Thermal magnetization of the spin-½ Ising antiferromagnet in a tilted field on the quartz net at T = 8

The infinite quartz net has sites A, B and C in each cell (x,y,z). The bonds are A–B, A–B(−1,0,0), A–C(−1,0,−1), A–C(0,−1,−1), B–C, B–C(0,−1,0) and their translates, where a bare letter means cell 0. Each site has Pauli matrices X, Y, Z, and H is the sum of ZᵢZⱼ over bonds and −2 Xᵢ − Zᵢ over sites. Bound ⟨Z₁⟩, where spin 1 is on A, in any equilibrium state at temperature T = 8 that has all of H's symmetries.

Bounds are rounded outwards (lower ones down, upper ones up), unless marked "about". Gaps come from the printed numbers.

In equilibrium no local operator a can lower the free energy, which gives the energy–entropy balance ⟨a†[H,a]⟩/T ≥ ⟨a†a⟩ ln(⟨a†a⟩/⟨aa†⟩). The right side is convex, and so at least its tangent (1 + t)⟨a†a⟩ − c⟨aa†⟩ whenever c ≥ eᵗ.

Number the nearby sites 2 = B, 3 = B(−1,0,0), 4 = C(−1,0,−1), 5 = C(0,−1,−1), 6 = A(1,0,0), 7 = C, 8 = C(0,−1,0). Then [H, X₁] = 2iY₁Z₂ + 2iY₁Z₃ + 2iY₁Z₄ + 2iY₁Z₅ − 2iY₁ and [H, Z₁] = 4iY₁, and so on. Symmetry, with complex conjugation, reduces the averages needed below to m₁ = ⟨Z₁⟩, m₂ = ⟨Z₁Z₂⟩, m₃ = ⟨X₁⟩, m₄ = ⟨X₁Z₂⟩, m₅ = ⟨Z₁Z₂Z₃⟩, m₆ = ⟨Z₁Z₂Z₄⟩, m₇ = ⟨Z₁Z₂Z₅⟩, m₈ = ⟨Z₂Z₃⟩, m₉ = ⟨Z₂Z₄⟩ and m₁₀ = ⟨Z₂Z₅⟩. Each inequality is scaled to whole numbers.

For a lower bound:
a = X₁X₂ + iX₁Y₂ + iY₁X₂ − Y₁Y₂ has ⟨a†a⟩ = 4 − 8m₁ + 4m₂, ⟨aa†⟩ = 4 + 8m₁ + 4m₂ and ⟨a†[H,a]⟩ = −16 + 80m₁ − 64m₂ + 16m₃ − 16m₄ + 16m₅ + 16m₆ + 16m₇ − 16m₈ − 16m₉ − 16m₁₀, and with t = −1/8, c = 23/26 gives −51 + 626m₁ − 207m₂ + 52m₃ − 52m₄ + 52m₅ + 52m₆ + 52m₇ − 52m₈ − 52m₉ − 52m₁₀ ≥ 0.
a = X₂ + iY₂ + Z₂ has ⟨a†a⟩ = 3 − 2m₁ + 2m₃, ⟨aa†⟩ = 3 + 2m₁ − 2m₃ and ⟨a†[H,a]⟩ = 4 + 16m₁ − 16m₂ + 6m₃ + 8m₄, and with t = 1/4, c = 9/7 gives 17 + 198m₁ − 56m₂ − 121m₃ + 28m₄ ≥ 0.
a = X₂ + iY₂ + Z₁X₂ + iZ₁Y₂ has ⟨a†a⟩ = 4 − 4m₂, ⟨aa†⟩ = 4 + 8m₁ + 4m₂ and ⟨a†[H,a]⟩ = 24m₁ − 24m₂ + 16m₃ − 8m₅ − 8m₆ − 8m₇ + 8m₈ + 8m₉ + 8m₁₀, and with t = 1/4, c = 9/7 gives 1 + 93m₁ + 50m₂ + 14m₃ − 7m₅ − 7m₆ − 7m₇ + 7m₈ + 7m₉ + 7m₁₀ ≥ 0.
a = X₂ + iY₂ − Z₂ has ⟨a†a⟩ = 3 − 2m₁ − 2m₃, ⟨aa†⟩ = 3 + 2m₁ + 2m₃ and ⟨a†[H,a]⟩ = −12 + 24m₁ − 16m₂ + 10m₃ − 8m₄, and with t = −1/4, c = 11/14 gives −39 + 170m₁ − 56m₂ + 121m₃ − 28m₄ ≥ 0.
Added with weights 3, 7, 23, 3, these make −128 + 5913m₁ − 31m₂ − 6m₃ − 44m₄ − 5m₅ − 5m₆ − 5m₇ + 5m₈ + 5m₉ + 5m₁₀ ≥ 0. As no m exceeds 1 in size, m₁ ≥ 17/5913, about 0.003.

For an upper bound:
a = X₂ − iY₂ + Z₂ has ⟨a†a⟩ = 3 + 2m₁ − 2m₃, ⟨aa†⟩ = 3 − 2m₁ + 2m₃ and ⟨a†[H,a]⟩ = −4 − 16m₁ − 16m₂ + 6m₃ + 8m₄, and with t = −1/8, c = 23/26 gives −49 − 574m₁ − 208m₂ + 444m₃ + 104m₄ ≥ 0.
a = X₂ − iY₂ − Z₂ has ⟨a†a⟩ = 3 + 2m₁ + 2m₃, ⟨aa†⟩ = 3 − 2m₁ − 2m₃ and ⟨a†[H,a]⟩ = 12 − 8m₁ − 16m₂ + 10m₃ − 8m₄, and with t = 1/2, c = 5/3 gives 24 − 88m₁ − 24m₂ − 61m₃ − 12m₄ ≥ 0.
a = X₂ − iY₂ − Z₁X₂ + iZ₁Y₂ has ⟨a†a⟩ = 4 − 4m₂, ⟨aa†⟩ = 4 − 8m₁ + 4m₂ and ⟨a†[H,a]⟩ = 16 − 24m₁ − 40m₂ + 16m₃ + 8m₅ + 8m₆ + 8m₇ + 8m₈ + 8m₉ + 8m₁₀, and with t = 1/2, c = 5/3 gives 8 − 49m₁ + 23m₂ + 6m₃ + 3m₅ + 3m₆ + 3m₇ + 3m₈ + 3m₉ + 3m₁₀ ≥ 0.
a = X₁X₂ − iX₁Y₂ − iY₁X₂ − Y₁Y₂ has ⟨a†a⟩ = 4 + 8m₁ + 4m₂, ⟨aa†⟩ = 4 − 8m₁ + 4m₂ and ⟨a†[H,a]⟩ = 16 − 16m₁ − 32m₂ + 16m₃ + 16m₄ − 16m₅ − 16m₆ − 16m₇ − 16m₈ − 16m₉ − 16m₁₀, and with t = 1/2, c = 5/3 gives 4 − 41m₁ − 5m₂ + 3m₃ + 3m₄ − 3m₅ − 3m₆ − 3m₇ − 3m₈ − 3m₉ − 3m₁₀ ≥ 0.
Added with weights 1, 11, 25, 25, these make 515 − 3792m₁ − 22m₂ − 2m₃ + 47m₄ ≥ 0. As no m exceeds 1 in size, m₁ ≤ 293/1896, about 0.155.

Imposing this for every a on k connected sites, at 12 equally spaced t up to ±0.6875, with stationarity and positive density matrices on k + 1 sites, is a semidefinite program. Gaps are relative to the last interval's midpoint, 0.0780.
k | shapes of k sites | unknown averages | m₁ ≥ | m₁ ≤ | gap | time
1 | 1 | 6 | −0.129 | 0.233 | 464% | 0.06 s
2 | 1 | 48 | 0.046 | 0.108 | 79% | 0.1 s
3 | 3 | 453 | 0.057 | 0.099 | 54% | 12 s

At k = 3, the range is [−0.917, 0.691] without the balance inequalities, [0.047, 0.143] with only the negative t, [0.048, 0.100] with only the positive t, and [0.057, 0.100] with four t up to ±0.5625. Leaving out stationarity gives [0.046, 0.111]. At other temperatures, with the t spaced to suit, it is [0.025, 0.030] at T = 32, [0.042, 0.056] at T = 16, [0.049, 0.154] at T = 4 and [0.025, 0.188] at T = 2.